Electrons at fillings 2/9, 2/5 and 5/7 of graphene's N = 1 Landau level, near a weaker dielectric

Spin-polarized electrons on the infinite plane are confined to graphene's N = 1 Landau level, with ν particles per flux quantum. Lengths are in magnetic lengths ℓ, and energies in e²/ℓ. A half-space with 0.25 times the host's permittivity begins at distance 1, which gives each unit charge an image 0.6. The pair potential is v(r) = 1/r + 0.6/√(r² + 4), with transform v̂(k) = 2π(1 + 0.6 exp(−2k))/k. The level's form factor is F = 1 − (1/4)x, with x = k². We bound ε, the least interaction energy per particle less the uniform mean field, in this projected model.

Bounds are rounded outwards: lower ones and their terms down, and upper ones (the trial states' energies) up. Gaps and percentages come from the printed numbers.

The guiding centres Rⱼ have a structure factor s = ⟨|Σⱼ exp(ik·Rⱼ)|²⟩/N ≥ 0, averaged over angles and without the mean density's peak. Write x = k² and [f] = ∫s f exp(−x/2) dx. A particle has on average aₘ = 2ν − 2(−1)ᵐ + [Lₘ] ≥ 0 partners of relative angular momentum m, with Laguerre's Lₘ(x). The statistics make aₘ = 0 for even m. Pairs of holes can't be negative in number either, so aₘ ≥ 8 − 4/ν for odd m. With U = (1 − (1/4)x)² v̂/(4π), ε = ε₀ + [U]/2, where ε₀ = −½∫U exp(−x/2) dx = −0.54344, rounded down. Since s ≥ 0, any W ≤ U has [W] ≤ [U]. A certificate is a W whose moment the constraints bound from below. Interval arithmetic proves each inequality for all x > 0.

Those are the pair constraints. For three-fermion operators O, ⟨O†O + OO†⟩ ≥ 0 gives matrix conditions on the same unknowns. T2 is for a pair with odd m and a hole with angular momentum j about it, up to some m + j. Its diagonal is aₘ/4 + [ψ] ≥ 1, where ψ = 2(i!/(i + l)!) xˡ Lᵢ⁽ˡ⁾(x)² exp(−x/2), i = min(m, j) and l = |m − j|. T1 is for three particles, up to some total angular momentum, and starts with 3a₁ + a₃ ≥ 16 − 16/(3ν).

ν = 2/9.
W = 0.292L₀ + 0.1373L₁ + 0.0594L₂ + 0.0134L₃ = 0.5021 − 0.2963x + 0.0996x²/2 − 0.0134x³/6 ≤ U

x | 0.5 | 1 | 1.9 | 4 | 7.7 | 10 | 15
U | 0.6203 | 0.3041 | 0.1038 | 0 | 0.1545 | 0.3561 | 0.9766
W | 0.3661 | 0.2534 | 0.1036 | −0.0292 | 0.1536 | 0.2858 | −0.2749

So [W] = 0.4014 − 1.0042ν + 0.1373a₁ + 0.0134a₃, and ε ≥ −0.54344 + 0.08912 = −0.45432.

ν = 2/5.
W = 0.22881L₀ + 0.09869L₁ + 0.0435L₂ + 0.00834L₃ = 0.37934 − 0.21071x + 0.06852x²/2 − 0.00834x³/6 ≤ U

x | 0.5 | 1 | 2 | 2.8 | 4 | 7.2 | 10 | 15
U | 0.6203 | 0.3041 | 0.0915 | 0.0275 | 0 | 0.1196 | 0.3561 | 0.9766
W | 0.2824 | 0.2015 | 0.0838 | 0.0274 | −0.0043 | 0.1195 | 0.3082 | 0.2359

So [W] = 0.049328 + 0.07367a₁ + 0.00834(3a₁ + a₃ − 8/3), and ε ≥ −0.5435 + 0.0246 = −0.5189.

ν = 5/7.
W = 0.2855L₀ + 0.1311L₁ + 0.06L₂ + 0.0148L₃ + 0.0034L₄ + 0.0005L₅ = 0.4953 − 0.3116x + 0.1298x²/2 − 0.0334x³/6 + 0.0059x⁴/24 − 0.0005x⁵/120 ≤ U

x | 0.5 | 1 | 2.2 | 4 | 7.8 | 10 | 15 | 20.1
U | 0.6203 | 0.3041 | 0.0704 | 0 | 0.1619 | 0.3561 | 0.9766 | 1.807
W | 0.3550 | 0.2433 | 0.0702 | −0.0103 | 0.1613 | 0.3443 | 0.9176 | 1.704

So [W] ≥ 0.04878 + 0.1311(a₁ − 12/5) + 0.0148(a₃ − 12/5) + 0.0005(a₅ − 12/5), and ε ≥ −0.54344 + 0.02439 = −0.51905.

Upper bounds come from Hartree–Fock states. Uniform occupation gives νε₀, and each density wave adds its direct energy less its exchange. One crystal that converged poorly is left out.

State | ν = 2/9 | ν = 2/5 | ν = 5/7
uniform occupation | −0.1207 | −0.217 | −0.3881
stripes | −0.3644 (period 4.9) | −0.430 (period 4.3) | −0.4835 (period 4.6)
triangular Wigner crystal | −0.4184 | −0.458 | −0.5022 (of holes)
triangular crystal of 2-particle bubbles | −0.3213 | −0.431 | −0.4754 (of holes)
triangular crystal of 3-particle bubbles | – | −0.391 | –

Optimized lower bounds follow, first from the pair constraints up to a given m, and last with one group of them left out.

Constraints | ν = 2/9 | ν = 2/5 | ν = 5/7 | Time
s ≥ 0 alone | −0.5435 | −0.544 | −0.5435 | –
m ≤ 1 | −0.5118 | −0.539 | −0.5356 | 0.05 s
m ≤ 3 | −0.4542 | −0.526 | −0.5196 | 0.09 s
m ≤ 5 | −0.4468 | −0.522 | −0.5190 | 0.06 s
m ≤ 7 | −0.4462 | −0.522 | −0.5187 | 0.07 s
m ≤ 11 | −0.4459 | −0.521 | −0.5186 | 0.09 s
m ≤ 15 | −0.4457 | −0.521 | −0.5185 | 0.2 s
m ≤ 19 | −0.4455 | −0.521 | −0.5184 | 0.2 s
pairs and T1 to 15 | −0.4455 | −0.517 | −0.5184 | 0.3 s
pairs and T2 to 4 | −0.4455 | −0.521 | −0.5184 | 0.2 s
pairs and T2 to 10 | −0.4446 | −0.508 | −0.5158 | 0.6 s
pairs and T1 to 15 and T2 to 16 | −0.4416 | −0.506 | −0.5144 | 1.4 s
m ≤ 19 without the statistics' zeros | −0.4458 | −0.525 | −0.5188 | –
m ≤ 19 without aₘ ≥ 0 | −0.5365 | −0.539 | −0.5184 | –
m ≤ 19 without hole pairs | – | – | −0.5409 | –

With gaps relative to the best trial state's gain over uniform occupation:
At ν = 2/9, −0.4416 ≤ ε ≤ −0.4184 (7.8%); T1 and T2 close 14% of the gap that pairs leave.
At ν = 2/5, −0.506 ≤ ε ≤ −0.458 (20%); T1 and T2 close 24% of the gap that pairs leave.
At ν = 5/7, −0.5144 ≤ ε ≤ −0.5022 (11%); T1 and T2 close 25% of the gap that pairs leave.

The first amplitudes at the relaxations' optima are uncertified, and 0 means under 0.0005.

m | 1 | 3 | 5 | 7
pseudopotential Vₘ | 0.672 | 0.436 | 0.344 | 0.294
ν = 2/9: aₘ with pair constraints | 0 | 0 | 0 | 3.39
with T1 and T2 | 0 | 0 | 1.17 | 0.86
in the best trial state | 0.03 | 0.31 | 1.03 | 1.64
ν = 2/5: aₘ with pair constraints | 0 | 2.04 | 4.32 | 0.13
with T1 and T2 | 0.07 | 2.92 | 1.85 | 0.82
in the best trial state | 0.58 | 2.01 | 2.11 | 1.28
ν = 5/7: aₘ with pair constraints | 2.40 | 2.40 | 3.49 | 3.83
with T1 and T2 | 2.40 | 2.62 | 3.40 | 2.88
in the best trial state | 2.45 | 2.76 | 3.12 | 3.10